Two-electron density-matrix bounds for HSB⁺, (7e, 8o)

The model geometry is Cs, with these bond lengths in Å: B–S 1.70; S–H 1.38. Angle: H–S–B 86°. H is the Coulomb Hamiltonian of 7 electrons in the 8 natural orbitals of a ²A′ CASSCF/cc-pVTZ solution, with 7 inner orbitals (6 a′, 1 a″) kept full. This finite model is defined by its integrals in double precision, and its lower bounds say nothing about the continuum.

Orbitals (Cs labels; main atomic weights; outer means beyond the valence shells):
1 (a′): σ(S–H); S 3p 54%, H 1s 26%
2 (a′): on S; S 3p 60%, S 3s 20%
3 (a″): π(B–S); S 3p 78%, B 2p 20%
4 (a′): on B; B 2p 47%, B 2s 47%
5 (a″): π*(B–S); B 2p 56%, S 3p 18%, non-valence 26%
6 (a′): σ*(B–S, S–H); S 3p 31%, H 1s 28%, non-valence 16%
7 (a′): partly outer
8 (a′): partly outer S d

The determinant Φ with occupations |22210000⟩ and unpaired spins up lies at −422.4378 hartree. E is H's lowest doublet eigenvalue, in millihartree (mEh) from there, and −E will be called the correlation energy. How closely does each positivity condition bound E, and what does it forbid?

Energy bounds are rounded outwards (lower ones down, upper ones up). The gaps and percentages that follow come from the printed numbers, and are rounded down where marked ≥.

⟨H⟩ is linear in the one- and two-electron density matrices (the moments), so its minimum under conditions that every state obeys is a lower bound, here certified in interval arithmetic. The minimizing moments are called the optimum. With annihilators a, occupations n = a†a and their total N, ⟨B†B⟩ ≥ 0 for any linear combination B of monomials aa (D), a†a† (Q) or a†a (G). For aaa (T1) or a†aa (T2), the three-electron terms cancel in ⟨B†B + BB†⟩ ≥ 0. With S_z = S = 1/2, the sum rules are ⟨X(N↑ − 4)⟩ = ⟨X(N↓ − 3)⟩ = ⟨XS₊⟩ = 0 for X = 1 or a†a. They fix 6 ↑↑, 12 ↑↓ and 3 ↓↓ electron pairs, and 6, 20 and 10 hole pairs. The 1,596 distinct moments fill blocks of these sizes.
operators | A′ | A″
D, Q, ΔS_z = 0 | 40 | 24
D, Q, ΔS_z = ±1 | 16 | 12
G, ΔS_z = 0 | 80 | 48
G, ΔS_z = ±1 | 40 | 24
T1, ΔS_z = ±1/2 | 120 | 104
T1, ΔS_z = ±3/2 | 26 | 30
T2, ΔS_z = ±1/2 | 408 | 328
T2, ΔS_z = ±3/2 | 120 | 104

H couples Φ by V = 94 mEh to a function with occupations |22012000⟩ that lies Δ = 731 above it, so those two alone reach about Δ/2 − √(V² + Δ²/4) = −12. Full CI (1,204 ²A′ functions) gives a state Ψ with the leading weights |22210000⟩ 0.934, |22012000⟩ 0.0090, |11210110⟩ 0.0055, |21111100⟩ 0.0055, |02210200⟩ 0.0044, |21111001⟩ 0.0041 and occupations 1.966, 1.952, 1.951, 1.001, 0.048, 0.036, 0.025, 0.022. Ψ proves E ≤ −87.151 and is numerically exact, so a lower bound's gap to that is its own slack. Among cheaper upper bounds, CISD (148 functions) gives −83.0, CISDT (504 functions) gives −83.8 and CISDTQ (936 functions) gives −87.085, with excitations counted by orbital occupations.

In the ladder, Pauli caps each spin orbital at one electron. An eigenvalue is the least value of a condition's mean square over B with coefficients of norm 1, and the last column has those below −10⁻⁵ of the next two conditions, at each optimum.
conditions | E ≥ | gap | gap over −E | seconds | eigenvalues
D | −1498 | 1410.849 | 1619% | 1.6 | Q −2.3, G −8.2
D+Pauli | −1224 | 1136.849 | 1304% | 1.6 | Q −0.98, G −3.4
DQ | −551 | 463.849 | 532% | 1.7 | G −1.2, T1 −0.30
DG | −110.7 | 23.549 | 27% | 2.3 | Q −0.036, T1 −0.034
DQG | −106.90 | 19.749 | 23% | 2.7 | T1 −0.016, T2 −0.021
DQG+T1 | −93.33 | 6.179 | 7.1% | 4.5 | T2 −0.0046
DQG+T2 | −87.611 | 0.460 | 0.53% | 31 | –
DQG+T1+T2 | −87.611 | 0.460 | 0.53% | 45 | –

D alone lets orbital 2 [on S] hold 2.85 electrons, and Pauli closes 19% of the D gap.

The D+Pauli optimum violates Q, for example on orbital 4 [on B]. For B = a†₄↑a†₄↓, B†B = (1−n₄↑)(1−n₄↓) = 1 − n₄↑ − n₄↓ + n₄↑n₄↓ has the mean 0.002 in Ψ, but −0.796 in that optimum. In all, Q closes 59% of the D+Pauli gap. Imposing this inequality alone gives E ≥ −1148, or 11% of the gain from Q.

The DQ optimum violates G, for example on orbitals 6 [σ*(B–S, S–H)] and 7 [partly outer]. Take B₁ = a†₇↓a₆↓ and B₂ = a†₆↑a₇↑.
rounded mean of | Ψ | DQ
B₁†B₁ = n₆↓(1−n₇↓) = n₆↓ − n₆↓n₇↓ | 0.015 | −0.013
B₂†B₂ = (1−n₆↑)n₇↑ = n₇↑ − n₆↑n₇↑ | 0.010 | −0.047
B₁†B₂ = a†₆↓a₇↓a†₆↑a₇↑ = a†₆↑a†₆↓a₇↓a₇↑ | 0.007 | 0.127
The last column's −0.047 for B₂ is already impossible, and the cross term makes it worse. For B = B₁ − B₂, ⟨B†B⟩ = −0.013 − 0.047 − 2×0.127 = −0.314, against 0.011 in Ψ. In all, G closes 96% of the DQ gap. Imposing this 2×2 block alone gives E ≥ −543, or 1.8% of the gain from G. All of G on these 2 orbitals gives E ≥ −533, or 4.1% of that gain.

The DG optimum violates Q, for example on orbitals 1 [σ(S–H)], 2 [on S], 6 [σ*(B–S, S–H)] and 7 [partly outer]. Take B₁ = a†₇↑a†₇↓, B₂ = a†₆↑a†₆↓, B₃ = a†₂↑a†₂↓ and B₄ = a†₁↑a†₁↓.
rounded mean of | Ψ | DG
B₁†B₁ = (1−n₇↑)(1−n₇↓) = 1 − n₇↑ − n₇↓ + n₇↑n₇↓ | 0.981 | 0.977
B₂†B₂ = (1−n₆↑)(1−n₆↓) = 1 − n₆↑ − n₆↓ + n₆↑n₆↓ | 0.973 | 0.973
B₃†B₃ = (1−n₂↑)(1−n₂↓) = 1 − n₂↑ − n₂↓ + n₂↑n₂↓ | 0.012 | 0.015
B₄†B₄ = (1−n₁↑)(1−n₁↓) = 1 − n₁↑ − n₁↓ + n₁↑n₁↓ | 0.009 | 0.013
B₁†B₂ = a₇↓a₇↑a†₆↑a†₆↓ = a†₆↑a†₆↓a₇↓a₇↑ | 0.007 | 0.012
B₁†B₃ = a₇↓a₇↑a†₂↑a†₂↓ = a†₂↑a†₂↓a₇↓a₇↑ | −0.063 | −0.095
B₁†B₄ = a₇↓a₇↑a†₁↑a†₁↓ = a†₁↑a†₁↓a₇↓a₇↑ | −0.035 | −0.054
B₂†B₃ = a₆↓a₆↑a†₂↑a†₂↓ = a†₂↑a†₂↓a₆↓a₆↑ | −0.060 | −0.079
B₂†B₄ = a₆↓a₆↑a†₁↑a†₁↓ = a†₁↑a†₁↓a₆↓a₆↑ | −0.067 | −0.092
B₃†B₄ = a₂↓a₂↑a†₁↑a†₁↓ = a†₁↑a†₁↓a₂↓a₂↑ | 0.006 | −0.002
For B = B₁ + B₂ + 5B₃ + 5B₄, the last column gives ⟨B†B⟩ = 0.977 + 0.973 + 25×0.015 + 25×0.013 + 2×0.012 − 10×0.095 − 10×0.054 − 10×0.079 − 10×0.092 − 50×0.002 = −0.626, against 0.543 in Ψ. In all, Q closes 16% of the DG gap. Imposing this 4×4 block alone gives E ≥ −109.8, or 24% of the gain from Q. All of Q on these 4 orbitals gives E ≥ −109.7, or 26% of that gain.

The DQG optimum violates T1, for example on orbitals 1 [σ(S–H)], 3 [π(B–S)], 6 [σ*(B–S, S–H)] and 8 [partly outer S d]. Take B₁ = a₆↑a₃↑a₁↑ and B₂ = a₈↑a₃↑a₁↑ (braces are anticommutators).
rounded mean of | Ψ | DQG
{B₁†, B₁} = n₁↑n₃↑n₆↑ + (1−n₁↑)(1−n₃↑)(1−n₆↑) = 1 − n₁↑ − n₃↑ − n₆↑ + n₁↑n₃↑ + n₁↑n₆↑ + n₃↑n₆↑ | 0.0087 | 0.0097
{B₂†, B₂} = n₁↑n₃↑n₈↑ + (1−n₁↑)(1−n₃↑)(1−n₈↑) | 0.0024 | 0.0000
{B₁†, B₂} = [n₁↑n₃↑ − (1−n₁↑)(1−n₃↑)]a†₆↑a₈↑ = −(1 − n₁↑ − n₃↑)a†₆↑a₈↑ | 0.0024 | 0.0074
In the last column B₂ has a mean square of about zero, which by Cauchy–Schwarz leaves no room for such a cross term. For B = B₁ − B₂, ⟨B†B + BB†⟩ = 0.0097 + 0.0000 − 2×0.0074 = −0.0051, against 0.0063 in Ψ. In all, T1 closes 69% of the DQG gap. Imposing this 2×2 block alone gives E ≥ −106.79, or 0.8% of the gain from T1. All of T1 on these 4 orbitals gives E ≥ −106.57, or 2.4% of that gain.

The DQG optimum violates T2, for example on orbitals 2 [on S], 4 [on B] and 6 [σ*(B–S, S–H)]. Take B₁ = a†₂↓a₆↓a₄↑ and B₂ = a†₂↓a₄↓a₄↑.
rounded mean of | Ψ | DQG
{B₁†, B₁} = (1−n₂↓)n₄↑n₆↓ + n₂↓(1−n₄↑)(1−n₆↓) = n₂↓ − n₂↓n₄↑ − n₂↓n₆↓ + n₄↑n₆↓ | 0.0124 | 0.0128
{B₂†, B₂} = (1−n₂↓)n₄↑n₄↓ + n₂↓(1−n₄↑)(1−n₄↓) | 0.0034 | 0.0008
{B₁†, B₂} = [(1−n₂↓)n₄↑ − n₂↓(1−n₄↑)]a†₆↓a₄↓ = −(n₂↓ − n₄↑)a†₆↓a₄↓ | 0.0036 | 0.0052
In the last column the cross term's size exceeds the Cauchy–Schwarz limit √(0.0128×0.0008) = 0.0032. For B = B₁ − 2B₂, ⟨B†B + BB†⟩ = 0.0128 + 4×0.0008 − 4×0.0052 = −0.0048, against 0.0116 in Ψ. In all, T2 closes 98% of the DQG gap. Imposing this 2×2 block alone gains next to nothing. All of T2 on these 3 orbitals gives E ≥ −106.86, or 0.2% of the gain from T2.

T2 closes 93% of the DQG+T1 gap. Its eigenvalue −0.0046 at that optimum belongs to B = 0.47 a†₂↓a₈↓a₂↑ − 0.32 a†₂↓a₆↓a₂↑ + 0.26 n₈↓a₆↑ + 0.25 n₂↓a₈↑ − 0.21 a†₈↓a₈↑a₆↓ + …

The optima's moments, here and above, are uncertified. In this selection, n with no arrow counts both spins, and S is an orbital's spin.
rounded mean of | Ψ | DQG+T1+T2 | DQG+T1 | DQG | DQ
n₁ | 1.966 | 1.966 | 1.963 | 1.955 | 1.670
n₂ | 1.952 | 1.951 | 1.950 | 1.944 | 1.615
n₃ | 1.951 | 1.950 | 1.938 | 1.929 | 1.588
n₄ | 1.001 | 1.001 | 1.004 | 1.001 | 0.978
n₅ | 0.048 | 0.048 | 0.052 | 0.061 | 0.288
n₆ | 0.036 | 0.036 | 0.041 | 0.044 | 0.336
n₇ | 0.025 | 0.026 | 0.029 | 0.036 | 0.287
n₈ | 0.022 | 0.022 | 0.023 | 0.031 | 0.237
a†₅↑a†₅↓a₃↓a₃↑ | −0.096 | −0.096 | −0.098 | −0.109 | −0.315
a†₆↑a†₆↓a₁↓a₁↑ | −0.067 | −0.067 | −0.075 | −0.085 | −0.270
a†₇↑a†₇↓a₂↓a₂↑ | −0.063 | −0.064 | −0.073 | −0.089 | −0.262
S₃·S₅ | −0.009 | −0.009 | −0.009 | −0.008 | 0.009
S₂·S₆ | −0.005 | −0.005 | −0.004 | −0.004 | 0.003

So −87.611 ≤ E ≤ −87.151. CISD provably holds at least 83.0/106.90 ≥ 77.6% of the correlation energy by DQG, and 83.0/87.611 ≥ 94.7% by DQG+T1+T2.